Where Temple's bound loses for ¹A₁, ³A₁ and ³B₂ in BeH₃⁵⁺ (75° rhombus, R = 1.25 bohr)

Two electrons move in the continuum around fixed nuclei: H(1), Be, H(2) and H(3) go round a rhombus of side R, whose angle at H(1) is 75°, where R = 1.25. In atomic units Ĥ = h₁ + h₂ + 1/r₁₂, with h = −∇²/2 − 1/r_H(1) − 4/r_Be − 1/r_H(2) − 1/r_H(3). Energies omit the nuclear repulsion, 2·1/1.25 + 2·4/1.25 + 4/1.522 + 1/1.983 ≈ 11.132. The point group is C2v, with H(1) at (0, 0.99, −0.33), Be at (0, 0, 0.43), H(2) at (0, −0.99, −0.33) and H(3) at (0, 0, −1.09). In each of the sectors ¹A₁ (totally symmetric), ³A₁ and ³B₂ (transforming like y), the levels are E₀ ≤ E₁ ≤ …, with each multiplet counted once. How is a trial function's residual spread over kinetic energy, and what does weighting it gain?

Bounds are rounded outwards (lower ones and ρ down, upper ones up), and gaps and percentages come from the printed numbers. Gaps, w and w·m are rounded up, and shares of ‖r‖² down.

Certified lower bounds on the levels of h include −10.274 (1a₁), −4.970 (2a₁), −4.476 (1b₂), −3.588 (3a₁), −2.984 (4a₁), −2.772 (2b₂) and −2.180 (3b₂). Their sums bound the levels of Ĥ, as the repulsion is positive. Bazley's projection, 1/r₁₂ ≥ (Q r₁₂ Q)⁻¹ with Q spanned by the pairs of 37 orbitals, restores part of it:

sector | some low configurations without repulsion | Bazley's E₀ ≥ | Bazley's E₁ ≥
¹A₁ | (1a₁)² −20.548, 1a₁ 2a₁ −15.244, 1a₁ 3a₁ −13.862 | −18.421 | −14.288
³A₁ | 1a₁ 2a₁ −15.244, 1a₁ 3a₁ −13.862, 1a₁ 4a₁ −13.258 | −14.404 | −13.045
³B₂ | 1a₁ 1b₂ −14.750, 1a₁ 2b₂ −13.046, 1a₁ 3b₂ −12.454 | −13.866 | −12.364

For a normalized ψ of K symmetrized correlated Gaussians, λ = ⟨Ĥ⟩ is an upper bound and r = (Ĥ − λ)ψ is the residual. If λ < ρ ≤ E₁, then (Ĥ − E₀)(Ĥ − ρ) ≥ 0, which gives Temple's E₀ ≥ λ − ‖r‖²/(ρ − λ). Even with half its kinetic energy, h is certified to stay above −19.8. So with T the electrons' kinetic energy and any s > 0, Ĥ + c ≥ (T + s)/2 for c = 39.6 + s/2. Dividing the product by Ĥ + c discounts the residual's short wavelengths, and gives the weighted bound E₀ ≥ λ − μ(ρ + c)/(ρ − λ) for a certified μ ≥ 2⟨r|(T + s)⁻¹|r⟩. Both norms are rounded up far enough to cover the rounding of λ.

Both norms come from m(t) = ⟨r|exp(−tT)|r⟩, in which kinetic energies above about 1/t are damped: ‖r‖² = m(0), and μ must be at least 2∫exp(−st)m(t)dt over t > 0. That integrand is convex, so trapezoids overestimate it, and any μ ≥ Σ w·m will do. The weight w is exp(−st) times the lengths of the intervals beside t, with 2/s for the unbounded one. Each sector's first table has m for several bases, and that sum for the largest, all rounded up. Its second compares some smaller bases' gaps with their error, estimated by the height δ of their λ above the best one.

¹A₁ has ρ = −14.288, s = 10 and c = 44.6:

t | m, K = 8 | m, K = 32 | m, K = 128 | w | w·m
0 | 39.6 | 8.55 | 1.27 | 2.00×10⁻⁷ | 2.54×10⁻⁷
2×10⁻⁷ | not computed | not computed | 0.139 | 1.00×10⁻⁶ | 1.39×10⁻⁷
1×10⁻⁶ | not computed | not computed | 0.0309 | 4.80×10⁻⁶ | 1.49×10⁻⁷
5×10⁻⁶ | not computed | 1.77 | 0.00978 | 1.90×10⁻⁵ | 1.86×10⁻⁷
2×10⁻⁵ | not computed | 0.528 | 0.00411 | 9.50×10⁻⁵ | 3.91×10⁻⁷
0.0001 | 9.51 | 0.140 | 0.00132 | 0.000480 | 6.34×10⁻⁷
0.0005 | 2.20 | 0.0409 | 0.000348 | 0.00190 | 6.62×10⁻⁷
0.002 | 0.681 | 0.0141 | 0.000110 | 0.00932 | 1.03×10⁻⁶
0.01 | 0.146 | 0.00369 | 2.53×10⁻⁵ | 0.0435 | 1.11×10⁻⁶
0.05 | 0.0354 | 0.000603 | 3.64×10⁻⁶ | 0.116 | 4.23×10⁻⁷
0.2 | 0.00638 | 8.36×10⁻⁵ | 3.40×10⁻⁷ | 0.0474 | 1.62×10⁻⁸

The sum is at most 5.00×10⁻⁶. With μ = 5.00×10⁻⁶ and λ = −18.2107567 the gap is 5.00×10⁻⁶·30.312/3.9227567 ≤ 0.0000387, against Temple's 1.27/3.9227567 ≤ 0.324. So E₀ ∈ [−18.2107954, −18.2107567].

K | λ | δ | ‖r‖² | μ | Temple gap/δ | weighted gap/δ
2 | −17.864 | 0.347 | 119 | 0.717 | 96 | 18
4 | −18.127 | 0.0838 | 74.9 | 0.182 | 233 | 17
8 | −18.196 | 0.0148 | 39.6 | 0.0299 | 685 | 16
16 | −18.2083 | 0.00246 | 18.9 | 0.00563 | 1960 | 18
32 | −18.21049 | 0.000267 | 8.55 | 0.000638 | 8164 | 18

³A₁ has ρ = −13.045, s = 10 and c = 44.6:

t | m, K = 16 | m, K = 64 | m, K = 256 | w | w·m
0 | 19.6 | 4.84 | 0.933 | 1.00×10⁻⁶ | 9.33×10⁻⁷
1×10⁻⁶ | not computed | not computed | 0.0317 | 5.00×10⁻⁶ | 1.59×10⁻⁷
5×10⁻⁶ | not computed | 0.883 | 0.0106 | 1.90×10⁻⁵ | 2.02×10⁻⁷
2×10⁻⁵ | not computed | 0.321 | 0.00474 | 9.50×10⁻⁵ | 4.51×10⁻⁷
0.0001 | 3.43 | 0.116 | 0.00180 | 0.000480 | 8.64×10⁻⁷
0.0005 | 1.26 | 0.0313 | 0.000635 | 0.00190 | 1.21×10⁻⁶
0.002 | 0.611 | 0.0102 | 0.000229 | 0.00932 | 2.14×10⁻⁶
0.01 | 0.197 | 0.00245 | 5.07×10⁻⁵ | 0.0435 | 2.21×10⁻⁶
0.05 | 0.0314 | 0.000477 | 7.82×10⁻⁶ | 0.116 | 9.08×10⁻⁷
0.2 | 0.00492 | 6.22×10⁻⁵ | 9.37×10⁻⁷ | 0.0474 | 4.45×10⁻⁸

The sum is at most 9.13×10⁻⁶. With μ = 9.13×10⁻⁶ and λ = −14.387639 the gap is 9.13×10⁻⁶·31.555/1.342639 ≤ 0.000215, against Temple's 0.933/1.342639 ≤ 0.695. So E₀ ∈ [−14.387854, −14.387639].

K | λ | δ | ‖r‖² | μ | Temple gap/δ | weighted gap/δ
2 | −14.041 | 0.347 | 78.2 | 0.575 | 226 | 52
4 | −14.251 | 0.137 | 37.0 | 0.130 | 224 | 25
8 | −14.338 | 0.0496 | 36.5 | 0.0753 | 569 | 37
16 | −14.374 | 0.0136 | 19.6 | 0.0242 | 1084 | 42
32 | −14.3858 | 0.00184 | 11.6 | 0.00405 | 4702 | 52

³B₂ has ρ = −12.364, s = 10 and c = 44.6:

t | m, K = 16 | m, K = 64 | m, K = 256 | w | w·m
0 | 13.3 | 3.18 | 0.900 | 2.00×10⁻⁷ | 1.80×10⁻⁷
2×10⁻⁷ | not computed | not computed | 0.137 | 1.00×10⁻⁶ | 1.37×10⁻⁷
1×10⁻⁶ | not computed | not computed | 0.0245 | 4.80×10⁻⁶ | 1.18×10⁻⁷
5×10⁻⁶ | not computed | 0.340 | 0.00729 | 1.90×10⁻⁵ | 1.39×10⁻⁷
2×10⁻⁵ | not computed | 0.147 | 0.00266 | 9.50×10⁻⁵ | 2.53×10⁻⁷
0.0001 | 1.36 | 0.0442 | 0.000893 | 0.000480 | 4.29×10⁻⁷
0.0005 | 0.551 | 0.0130 | 0.000321 | 0.00190 | 6.10×10⁻⁷
0.002 | 0.225 | 0.00497 | 0.000127 | 0.00932 | 1.19×10⁻⁶
0.01 | 0.0691 | 0.00134 | 3.35×10⁻⁵ | 0.0435 | 1.46×10⁻⁶
0.05 | 0.0172 | 0.000255 | 5.00×10⁻⁶ | 0.116 | 5.80×10⁻⁷
0.2 | 0.00273 | 3.55×10⁻⁵ | 5.61×10⁻⁷ | 0.0474 | 2.66×10⁻⁸

The sum is at most 5.13×10⁻⁶. With μ = 5.13×10⁻⁶ and λ = −13.845530 the gap is 5.13×10⁻⁶·32.236/1.481530 ≤ 0.000112, against Temple's 0.900/1.481530 ≤ 0.608. So E₀ ∈ [−13.845642, −13.845530].

K | λ | δ | ‖r‖² | μ | Temple gap/δ | weighted gap/δ
1 | −12.550 | 1.30 | 72.5 | 1.90 | 300 | 253
2 | −13.513 | 0.333 | 72.6 | 0.563 | 190 | 47
4 | −13.717 | 0.129 | 51.3 | 0.177 | 294 | 33
8 | −13.816 | 0.0295 | 30.8 | 0.0532 | 719 | 40

At most 2.72 m(t) of ‖r‖² can lie at kinetic energies T < 1/t, so the rest lies higher. That share is shown for the largest basis, using a lower bound on its ‖r‖². The table also gives the factors by which the error and the two norms fall as K grows, and the enclosure's width relative to the ionization energy (the ion's ground energy, from a separate trial function, less this level's upper bound: −10.271 + 18.210 = 7.939 for ¹A₁, −10.271 + 14.387 = 4.116 for ³A₁, −10.271 + 13.845 = 3.574 for ³B₂).

sector | share of ‖r‖² | K | δ falls by | μ by | ‖r‖² by | width | seconds for the largest basis
¹A₁ | 1 − 2.72·0.139/1.26 ≥ 69% at T > 5000000 | 8 → 32 | 55 | 47 | 4.6 | 0.00049% | 14
³A₁ | 1 − 2.72·0.0317/0.932 ≥ 90% at T > 1000000 | 8 → 32 | 27 | 19 | 3.1 | 0.0052% | 49
³B₂ | 1 − 2.72·0.0245/0.898 ≥ 92% at T > 1000000 | 2 → 8 | 11 | 11 | 2.4 | 0.0031% | 50